One electron on the bare nuclei of C₂H₂FNS (SMILES N#CC(F)S)

The 7 nuclei of C₂H₂FNS are fixed by this idealized Z-matrix, in bohr and degrees:
N1
C2 N1 2.2
C3 C2 2.8 N1 180
F4 C3 2.6 C2 109
S5 C3 3.45 C2 113 F4 120
H6 C3 2.05 C2 110 F4 −120
H7 S5 2.55 C3 95 C2 −65
One nonrelativistic electron in ℝ³ has H = −½Δ − Σ Zᵢ/rᵢ in atomic units. We enclose the deepest levels of this ion, C₂H₂FNS⁴⁵⁺.

Bounds are rounded outwards (lower ones down, upper ones up). Percentages come from the printed numbers.

Near a nucleus Z, the other 6 attract by Φ + U₁ + U₂ + …, where the multipole Uₗ has the angular mean square (Mₗrˡ)²/(2l+1), so M₁ is the field. Its 1s level should be near e = −Z²/2 − Φ. Distances are shown rounded, but all sums use them unrounded.
F4: Φ = 7/6.34 + 6/4.40 + 6/2.6 + 16/4.92 + 1/3.81 + 1/5.05 ≈ 8.490, so e ≈ −48.990. The fields, 0.89 from C3, 0.66 from S5, 0.31 from C2, 0.17 from N1 and 2 more, combine to M₁ = 1.86; M₂ = 0.444 and M₃ = 0.132.
S5: Φ = 7/7.10 + 6/5.22 + 6/3.45 + 9/4.92 + 1/4.51 + 1/2.55 ≈ 6.318, so e ≈ −134.318. The fields, 0.50 from C3, 0.37 from F4, 0.22 from C2, 0.15 from H7 and 2 more, combine to M₁ = 1.20; M₂ = 0.212 and M₃ = 0.057.

Cutting space into disjoint balls and their exterior, with Neumann conditions, lowers every level. For a nucleus alone in a ball of radius d, the slopes of hydrogen's regular s and p solutions at Zd give floors, in units of Z²: S (d = 1) has its first two levels above −0.501×256 and −0.126×256; F (d = 1.1) has its first two levels above −0.501×81 and −0.142×81; N (d = 0.7) has no level under −0.508×49; C (d = 0.7) has no level under −0.522×36; H (d = 0.5) has no level under −3.056. In S5's ball the others attract by at most Σ Z/(distance − 1) ≈ 7/6.10 + 6/4.22 + 6/2.45 + 9/3.92 + 1/3.51 + 1/1.55, which rounds up to 8.3. The exterior's potential is harmonic, so it is lowest on some ball's surface. For each ball, here are that attraction, the floors under its first two levels, and the floor under the potential on its surface.
ball | others | first | second | surface
N1 | 9.9 | −34.8 | – | −19.9
C2 | 14.1 | −32.9 | – | −22.7
C3 | 16.1 | −34.9 | – | −24.7
F4 | 12.0 | −52.6 | −23.6 | −20.2
S5 | 8.3 | −136.6 | −40.6 | −24.3
H6 (the worst H) | 13.8 | −16.9 | – | −15.8
So at most 2 levels lie under ρ = −40.6, set by S5's second level, and the ground energy is at least −136.6, against −1058 for the united atom. The balls tried give no ρ a full hartree above the 1s levels of C and N, so those aren't enclosed.

With that count, Temple's lower bound lies about σ²/(−40.6 − e) under the energy of a trial function with variance σ². A plain 1s has σ² ≈ M₁²/Z² + 9M₂²/2Z⁴ + 45M₃²/Z⁶. The factor 1 + Σ Uₗ(1/(lZ²) + r/((l+1)Z)), over l ≤ L, cancels those multipoles and gains about 9M₁²/4Z⁴ + 15M₂²/2Z⁶ + 525M₃²/8Z⁸.
F4: σ² ≈ 1.86²/81 + 0.444²/1458 + 0.132²/11810 ≈ 0.043, and with every remainder bounded it is at most 0.043, costing 0.043/8.39 = 0.0051. Polarizing gains 0.0012 + 2.8×10⁻⁶ + 2.7×10⁻⁸, and leaves σ² ≤ 0.00020, 1.3×10⁻⁵, 1.1×10⁻⁵ for L = 1, 2, 3.
S5: σ² ≈ 1.20²/256 + 0.212²/14564 + 0.057²/372827 ≈ 0.0056, and with every remainder bounded it is at most 0.0057, costing 0.0057/93.7 = 6.1×10⁻⁵. Polarizing gains 4.9×10⁻⁵ + 2.0×10⁻⁸ + 5.0×10⁻¹¹, and leaves σ² ≤ 3.4×10⁻⁶, 2.8×10⁻⁸, 1.8×10⁻⁸ for L = 1, 2, 3.

Lehmann's method treats the 2 functions together: if (H−λ)(H−ρ) is negative on the span of m of them, m levels lie between λ and ρ. Terms between sites are bounded by Cauchy–Schwarz. This and Ritz's upper bounds take 0.2 s of interval arithmetic. The table has each level's enclosure without polarization, its widths before rounding as L grows, and the best enclosure.
level | near | L=0 | widths at L=1, 2, 3 | best | width/Φ
1 | S5 | [−134.317806, −134.317745] | 4×10⁻⁸, 3×10⁻¹⁰, 2×10⁻¹⁰ | [−134.317794729, −134.317794727] | 3×10⁻⁸%
2 | F4 | [−48.9948, −48.9896] | 2×10⁻⁵, 1×10⁻⁶, 1×10⁻⁶ | [−48.990842, −48.990840] | 2×10⁻⁵%

To more digits F4's e is in [−48.9896484, −48.9896483], so level 2 lies between 0.00119 and 0.00120 below it. The balls' −136.6 was 1.7% too low.